Finite-size gap criteria for a 4-state chain with a matrix-product ground state

On an infinite chain with the states |0⟩, |1⟩, |2⟩, |3⟩, Ω has amplitudes ⋯A(s₁)A(s₂)⋯, where
A(0) = [[1,1], [0,−1]]
A(1) = [[1,−1], [0,−1]]
A(2) = [[1,0], [1,−1]]
A(3) = [[1,1], [−1,1]]
In H = Σhᵢ, each h projects 2 adjacent sites on the kernel of their density matrix in Ω. Bound the bulk gap Δ.

All bounds are rounded outwards (lower ones down, upper ones up). The percentage width comes from the printed bounds, as does the percentage after “at least”, which is rounded down.

The entries of A(s₁)A(s₂) give the 2-site states that occur in Ω:
(1,1): |00⟩ + |01⟩ + 2|02⟩ + |10⟩ + |11⟩ + 2|13⟩ + |20⟩ + |21⟩ + |22⟩ + |23⟩ + |30⟩ + |31⟩ + 2|32⟩
(1,2): −2|01⟩ − |02⟩ + 2|03⟩ + 2|10⟩ + |12⟩ + |20⟩ − |21⟩ + |23⟩ − 2|31⟩ − |32⟩ + 2|33⟩
(2,1): −|02⟩ + |03⟩ − |12⟩ + |13⟩ + |20⟩ + |21⟩ + 2|23⟩ − |30⟩ − |31⟩ − 2|33⟩
(2,2): |00⟩ + |01⟩ + |02⟩ − |03⟩ + |10⟩ + |11⟩ + |12⟩ − |13⟩ + 2|20⟩ + |22⟩ − 2|30⟩ − |32⟩
They span 4 of 16 dimensions. Products of length 1 span all 2×2 matrices and 2 sites have exactly 4 zero-energy states. So on any longer stretch those differ only by their end indices, and Ω is the infinite chain's only one. The range of h is the orthogonal complement, spanned by these vectors:
|00⟩ − |11⟩
|00⟩ − |22⟩
|00⟩ − |12⟩ − |21⟩
|01⟩ + |10⟩ − |11⟩ − |22⟩
|02⟩ + |03⟩ − |12⟩ − |13⟩
|02⟩ − |20⟩ + |23⟩ − |32⟩
|10⟩ + |12⟩ − |20⟩ − |33⟩
|12⟩ + |13⟩ − |20⟩ − |30⟩
|00⟩ + |01⟩ − |02⟩ + |10⟩ − |20⟩
|01⟩ + |03⟩ + |13⟩ − |23⟩ − |32⟩
|03⟩ − |10⟩ + |20⟩ − |21⟩ + |31⟩
|01⟩ + |02⟩ + |03⟩ − |10⟩ − |21⟩ − |31⟩

H² is H plus anticommutators, and only those of overlapping terms can be negative. Projectors obey {h₁,h₂} ≥ −c(h₁ + h₂), where c² is the largest eigenvalue x < 1 of h₁h₂. Its distinct blocks with such an x above 0:
On the 64 states connected to |000⟩ h₁ and h₂ have ranks 48 and 48; x = 0.627
So c ≤ 0.792: H² ≥ (1 − 2c)H has coefficient −0.584 and fails.

Finite-size criteria. Let εₘ be the least nonzero level of m consecutive terms. Here ε₄ ≥ 0.1899, so for weights wⱼ the translates of (Σwⱼhⱼ)² sum to at least ε₄(Σwⱼ)²H/4, by Cauchy–Schwarz. That sum counts the products of terms n apart with weight qₙ = Σwⱼwⱼ₊ₙ. Compared with q₁H², it lacks only products of commuting terms, which are ≥ 0, and h² = h bounds its excess.
Knabe's flat weights: w = (1, 1, 1, 1), q = (4, 3, 2, 1), so 3H² + H ≥ (4²/4)·0.1899H, which is empty unless ε₄ > 1/4.
Gosset and Mozgunov's j(m + 1 − j): w = (2, 3, 3, 2), q = (26, 21, 12, 4), so 21H² + 5H ≥ (10²/4)·0.1899H, which is empty unless ε₄ > 1/5.

The transfer map E(X) = ΣA(s)XA(s)ᵀ is [[4,1,1,3], [0,−2,−1,1], [0,−1,−2,1], [2,−2,−2,4]] on X₁₁,X₁₂,X₂₁,X₂₂. From (x + 1)(x³ − 5x² − 10x + 10) = 0 its top eigenvalue is λ = 6.330, with left eigenvector L = [[1,−0.1426], [−0.1426,1.165]] and right R = [[1,0.07770], [0.07770,0.7249]]. The next in modulus is −2.087, so the correlation length is 0.901.

One site has density matrix [[0.2560,0.0990,0.1563,0.1109], [0.0990,0.1933,0.1269,−0.0122], [0.1563,0.1269,0.2224,−0.0571], [0.1109,−0.0122,−0.0571,0.3283]]. A single mode Σₓe^(ikx)(Oₓ − ⟨O⟩)Ω is orthogonal to Ω, so Δ is at most its energy f/S, where f and S are the Fourier sums over all x of ⟨O₀†HOₓ⟩ and of the connected Cₓ = ⟨O₀†Oₓ⟩. Cₓ and S come from unrounded values. The 9 best distinct bounds from the |s⟩⟨t|, with k the best multiple of π/2 or π/3 for each O:
O | ⟨O⟩ | C₀, C₁, C₂ | f | k | S | Δ ≤
|0⟩⟨0| | 0.256 | 0.190, −0.0406, 0.0198 | 0.2348 − 0.01470 cos k | π | 0.3286 | 0.760
|0⟩⟨3| | 0.111 | 0.316, −0.0000792, 0.00366 | 0.40094 + 0.015284 cos k | π | 0.32677 | 1.19
|1⟩⟨1| | 0.193 | 0.156, −0.0124, 0.00228 | 0.248 + 0.0124 cos k | π | 0.188 | 1.26
|1⟩⟨2| | 0.127 | 0.206, −0.0368, 0.00990 | 0.292 − 0.0371 cos k | π | 0.307 | 1.08
|2⟩⟨1| | 0.127 | 0.177, −0.0368, 0.00990 | 0.240 − 0.0413 cos k | π | 0.278 | 1.02
|2⟩⟨2| | 0.222 | 0.173, −0.0245, 0.0103 | 0.255 − 0.00392 cos k | π | 0.252 | 1.03
|3⟩⟨0| | 0.111 | 0.244, −0.0000792, 0.00366 | 0.2374 + 0.01275 cos k | π | 0.2545 | 0.883
|3⟩⟨1| | −0.0122 | 0.193, 0.00784, −0.0132 | 0.1851 + 0.03075 cos k | 2π/3 | 0.2049 | 0.829
|3⟩⟨2| | −0.0571 | 0.219, 0.00685, −0.00150 | 0.20510 + 0.010907 cos k | π/2 | 0.22195 | 0.925
Optimizing a plane wave of one tensor B that replaces the A's on 1, 2, 3, 4 sites (12, 48, 192, 768 parameters, 4 s) gives Δ ≤ 0.1593, 0.1565, 0.1564, 0.1564 at k = π.

The lower bounds from each length follow, but no length makes a finite-size criterion positive. A semidefinite program also finds a γ for which H² − γH splits into positive m-term pieces and positive distant products, so Δ ≥ γ.
m | largest matrix | εₘ ≥ | unknowns in the program | γ | seconds
2 | 64 | 0.2083 | 78 | 0.0822 | 0.05
3 | 256 | 0.2051 | 1830 | 0.1540 | 4
4 | 1024 | 0.1899 | – | not run | 1

So 0.1540 ≤ Δ ≤ 0.1564, a width of 1.5% of the upper bound. The level ε₄ exceeds Δ by at least 21%.

Multiplying A(1) by t and rebuilding h gives these brackets, from γ on 3 terms and B on 3 sites:
t | correlation length | Δ
1/3 | 1.04 | 0.0626 to 0.0655
1/2 | 0.984 | 0.0905 to 0.0907
1 | 0.901 | 0.154 to 0.157
2 | 1.41 | 0.115 to 0.124
3 | 2.41 | 0.0316 to 0.0509